The vertical singlet–triplet gap of methacrolein, by partitioning

Methacrolein, C₄H₆O, has the SMILES C=C(C)C=O, whose order numbers its heavy atoms. Its heavy atoms are held planar, with these (x, y, z) in Å and their images under x → −x: C1 (0, −1.06, −1.04), C2 (0, −0.06, −0.16), C3 (0, −0.22, 1.34), C4 (0, 1.33, −0.68), O5 (0, 2.32, 0.01), H on C1 (0, −2.11, −0.74), H on C1 (0, −0.87, −2.11), H on C3 (−0.88, 0.27, 1.78), H on C3 (0, −1.28, 1.63). The other hydrogens lie on the outer bisectors, with C–H = 1.09 Å. π means odd in x. Ĥ is the Coulomb Hamiltonian of 6 π electrons (32 more are frozen) in 6 orbitals: π₁² π₂² π₃² of Hartree–Fock (RHF) in cc-pVDZ, and the 3 virtual π combinations closest to the STO-3G space. Its rounded integrals define a finite-basis problem, not the continuum one. Energies are in mEh, with totals counted from E(RHF) = −229.822 Eh. The Fock levels are π₁ −583 (38% on C3), π₂ −522 (47% on O5), π₃ −382 (45% on C1), π₄ 182 (33% on C1), π₅ 350 (34% on C2) and π₆ 648 (47% each on C3 and H). Percentages are uncertified weights of orbitals on atoms (all H together) and, below, of vectors in excitations i → a of the RHF determinant (only the largest are listed). The active orbitals are then relaxed to minimize the mean energy of the two states below (CASSCF), and keep their names.

Bound G = E(triplet) − E(singlet) between the lowest states of each spin in these orbitals (labels in Cs), from growing sets of perturbatively selected configurations. Bounds are rounded outwards. Widths are taken from the printed bounds; other table entries, intermediate steps and diagnostics use unrounded values.

As an exception, the bounds on G come from the printed bounds on the two energies. The Ritz bound U is rounded up.

Each set starts from the heaviest configuration in its spin's lowest state, as found by an untimed diagonalization. The kept configurations give a Ritz bound U, with residual r. Replacing Ĥ's block among the others by anything smaller gives a lower bound, as a small Schur complement. Two choices are a flat floor q, and a scaled diagonal U + κ(D − U), with D each configuration's mean energy. The best q and κ are found from that whole block, and proved by Cholesky factorizations. For small r, the scaled bound is usually about U − e₂/κ, where e₂ = Σr²/(D − U) is the second-order correction.

The singlet (175 ¹A′ states) starts from RHF's occupations. Its largest second-order terms are 8.74 (π₃² → π₄²), 6.03 (π₂² → π₄ π₅) and 6.02 (π₂² → π₄²). With a residual norm of 241.80 and q = 262, the flat bound is 132.50 − √(129.50² + 241.80²) ≈ −141.8.
kept | ms | U | ‖r‖ | q | flat bound | e₂ | κ | scaled bound | state that limits κ
1 | 7 | 3.1 | 242 | 262 | −141.8 | 53.1 | 0.36 | −109.8 | 28% π₂ π₃ → π₄²
3 | 6 | −10.7 | 232 | 293 | −142.5 | 44.8 | 0.41 | −107.7 | 29% π₂ π₃ → π₄²
9 | 6 | −32.4 | 199 | 301 | −135.9 | 29.7 | 0.54 | −88.2 | 30% π₂ π₃ → π₄²
21 | 5 | −55.8 | 116 | 305 | −95.5 | 8.35 | 0.60 | −70.4 | 19% π₁ π₃ → π₄ π₆
43 | 7 | −63.1 | 62.7 | 664 | −69.1 | 1.89 | 0.62 | −66.4 | 17% π₁ π₂ π₃ → π₄ π₅ π₆
79 | 10 | −64.98 | 27.2 | 754 | −65.95 | 0.326 | 0.65 | −65.51 | 21% π₁ π₂ π₃ → π₄ π₅ π₆
With 43 kept, the scaled bound is 1.1 under the uncertified −65.332, and the flat one 3.8. Plain U − e₂ is no bound: with 1 kept it gives −50.0, above that −65.332.

The triplet (189 ³A′ states) starts from π₃ → π₄. Left outside is a state that is 59% π₂ → π₄, too low for a useful κ. With a residual norm of 231.24 and q = 184, the flat bound is 188.72 − √(4.72² + 231.24²) ≈ −42.6.
kept | ms | U | ‖r‖ | q | flat bound | e₂ | κ | scaled bound | state that limits κ
1 | 4 | 193.5 | 231 | 184 | −42.6 | – | – | – | 59% π₂ → π₄
3 | 6 | 145.0 | 222 | 331 | −4.0 | 54.7 | 0.33 | 29.8 | 25% π₂ π₃ → π₄²
9 | 7 | 115.2 | 183 | 500 | 39.4 | 27.6 | 0.51 | 63.7 | 33% π₂ π₃ → π₄ π₅
22 | 7 | 97.8 | 132 | 598 | 62.1 | 12.0 | 0.58 | 76.2 | 21% π₁ π₃ → π₄ π₆
47 | 8 | 90.2 | 94.1 | 660 | 73.4 | 5.06 | 0.62 | 81.5 | 17% π₁ π₂ → π₄ π₆
85 | 12 | 85.6 | 49.6 | 849 | 82.0 | 1.19 | 0.66 | 83.6 | 23% π₁ π₂ → π₄ π₆
With 47 kept, the scaled bound is 2.7 under the uncertified 84.232, and the flat one 11. Plain U − e₂ is no bound: with 3 kept it gives 90.3, above that 84.232. Ignoring the signs outside the kept 47, as Gershgorin's discs do, would cut κ from 0.62 to 0.11.

Row by row, with the better lower bound, G lies in [−45.7, 303.3], [40.5, 252.7], [96.1, 203.4], [132.0, 168.2], [144.6, 156.6] and [148.58, 151.11]. The last is [4.043, 4.112] eV, with a width of 1.7% of the uncertified |G| = 149.6 mEh. In this space the singlet is lower, as row 2 is the first to show.

Varying C2–C3 (moving its two sides rigidly), with new orbitals and about 45% kept:
C2–C3 | singlet | energy | triplet | energy | G
1.30 Å | ¹A′, 91% RHF's occupations | [−29.06, −28.51] | ³A′, 75% π₃ → π₄ | [117.5, 119.8] | [146.01, 148.86]
1.51 Å | ¹A′, 91% RHF's occupations | [−65.51, −64.98] | ³A′, 76% π₃ → π₄ | [83.6, 85.6] | [148.58, 151.11]
1.70 Å | ¹A′, 91% RHF's occupations | [−48.37, −47.93] | ³A′, 76% π₃ → π₄ | [101.6, 102.9] | [149.53, 151.27]
1.80 Å | ¹A′, 91% RHF's occupations | [−31.82, −31.46] | ³A′, 77% π₃ → π₄ | [118.3, 119.4] | [149.76, 151.22]